Ground-state bootstrap of a double well coupled to two harmonic modes

On the whole of ℝ³, with ħ = 1, H = ½(p_x² + p_y² + p_z²) + V and
  V = (x² − 1)² + (y − x)² + 3z² + 0.25x²z².
Bound the ground energy E₀ on both sides.

Bounds, including derived ones, are rounded outwards (lower ones down, upper ones up). Widths, growth factors and percentages come from the printed numbers, and keep two significant digits.

Expanded, V = x⁴ + 0.25x²z² − x² − 2xy + y² + 3z² + 1. The ground state is invariant under z → −z and (x, y) → (−x, −y). The partial derivatives of V are
  V_x = 4x³ + 0.5xz² − 2x − 2y
  V_y = −2x + 2y
  V_z = 0.5x²z + 6z
Stationarity, ⟨[H, O]⟩ = 0, gives
  O = xp_x: ⟨p_x²⟩ = 4⟨x⁴⟩ + 0.5⟨x²z²⟩ − 2⟨x²⟩ − 2⟨xy⟩
  O = yp_y: ⟨p_y²⟩ = −2⟨xy⟩ + 2⟨y²⟩
  O = zp_z: ⟨p_z²⟩ = 0.5⟨x²z²⟩ + 6⟨z²⟩
  O = xp_y − yp_x: −4⟨x³y⟩ − 0.5⟨xyz²⟩ − 2⟨x²⟩ + 4⟨xy⟩ + 2⟨y²⟩ = 0
So E₀ = ⟨ε⟩, with ε = 3x⁴ + 0.75x²z² − 2x² − 4xy + 2y² + 6z² + 1.

Every state has ⟨O†O⟩ ≥ 0, and the ground state also has ⟨O†[H, O]⟩ ≥ 0, as O cannot lower its energy. For O = ∂_x + W, with a polynomial W, these are ⟨P⟩ ≥ 0 and ⟨N⟩ ≥ 0, where
  P = xV_x + W² − W_x, N = ½V_xx − 2WV_x + 0.5|∇W|², and likewise in the other variables.

From below:
  O = ∂_x + 1.1x − 0.8y: P₁ = 4x⁴ + 0.5x²z² − 0.79x² − 3.76xy + 0.64y² − 1.1
  O = ∂_y − 0.8x + 1.1y: P₂ = 0.64x² − 3.76xy + 3.21y² − 1.1
  O = ∂_z + 2.3z: P₃ = 0.5x²z² + 11.29z² − 2.3
  ε − 0.5P₁ − 0.5P₂ − 0.5P₃ = x⁴ + 0.25x²z² − 1.925x² − 0.24xy + 0.075y² + 0.355z² + 3.25
This equals 2.1 + 0.355z² + 0.25x²z² + Σ vᵀGv, where the positive pivots of G's Gaussian elimination show that it is a sum of squares:
  v = (x², 1), G = [1, −1.0625; −1.0625, 1.15], pivots ≈ 1.0, 0.021
  v = (y, x), G = [0.075, −0.12; −0.12, 0.2], pivots ≈ 0.075, 0.0080
Hence E₀ ≥ 2.1.

Give weight 1 to x and z and weight 2 to y and each momentum. Both conditions, for all O up to a total weight, and stationarity, for products of two such O, form a semidefinite program in the moments. Its least and greatest ⟨H⟩ bound E₀, and its duals are checked exactly. The width between the bounds is relative to the zero-point energy, E₀ − min V ≈ 3.03.

constraints | free moments | lower | upper | width | seconds
⟨V⟩ with position moments only | 7 | 0 | none | — | 0.06
weight 2, without ⟨O†[H, O]⟩ ≥ 0 | 7 | 2.29 | none | — | 0.07
weight 2 (10 operators) | 7 | 2.29 | 3.22 | 0.31 | 0.1
weight 3 (22 operators) | 21 | 2.981 | 3.20 | 0.072 | 0.2
weight 4 (49 operators) | 39 | 3.02678 | 3.0350 | 0.0027 | 0.7
weight 5 (91 operators) | 84 | 3.027400 | 3.027484 | 2.8×10⁻⁵ | 5
weight 6 (168 operators) | 134 | 3.02741923 | 3.02741928 | 1.7×10⁻⁸ | 41

Trial states give E₀ ≤ 3.28 (Hartree product) and E₀ ≤ 3.02741934 (24 oscillator states a variable). The bootstrap's upper bound passes the first at weight 2.

With constraints left out at weight 4, each bound's distance from the opposite end of the best interval, [3.02741923, 3.02741928], grows by the factor in brackets:

restriction | lower | upper
momenta appear in no product | 2.958 (×110) | 3.21 (×24)
no product of two momenta | 3.0230 (×6.9) | 3.106 (×10)
no O above weight 2 mixes variables | 3.0211 (×9.9) | 3.14 (×15)
no O above weight 2 mixes three variables | 3.02666 (×1.2) | 3.0350 (×1.0)
⟨O†O⟩ only without momenta | 2.28 (×1200) | 3.14 (×15)

The same constraints bound other means. The further columns are uncertified.

mean of | certified at weight 4 | a loose optimum at weight 2, without ⟨O†[H, O]⟩ ≥ 0 | Hartree product state
x² | [0.535, 0.548] | 1.036 | 0.51
y² | [0.649, 0.665] | 1.09 | 0.56
z² | [0.19971, 0.19981] | 0.20 | 0.20
xy | [0.350, 0.365] | 0.82 | 0.20
y²z² | [0.1289, 0.1319] | not fixed | 0.11
x²z² | [0.1053, 0.1076] | 0 within 10⁻⁴ | 0.10
x⁴ | [0.642, 0.660] | 1.073 | 0.57
p_x² | [0.847, 0.868] | 0.59 | 0.91

The loose optimum has ⟨x⁴⟩/⟨x²⟩² = 1.00, as if |x| took a single value, while the true ratio is in [2.13, 2.31]. The covariance of x and y is in [0.350, 0.365], so they are correlated. A Gaussian with variances 0.34, 0.35 and 0.2 gives E₀ ≤ 3.324, above the best upper bound by 9.8% of the zero-point energy.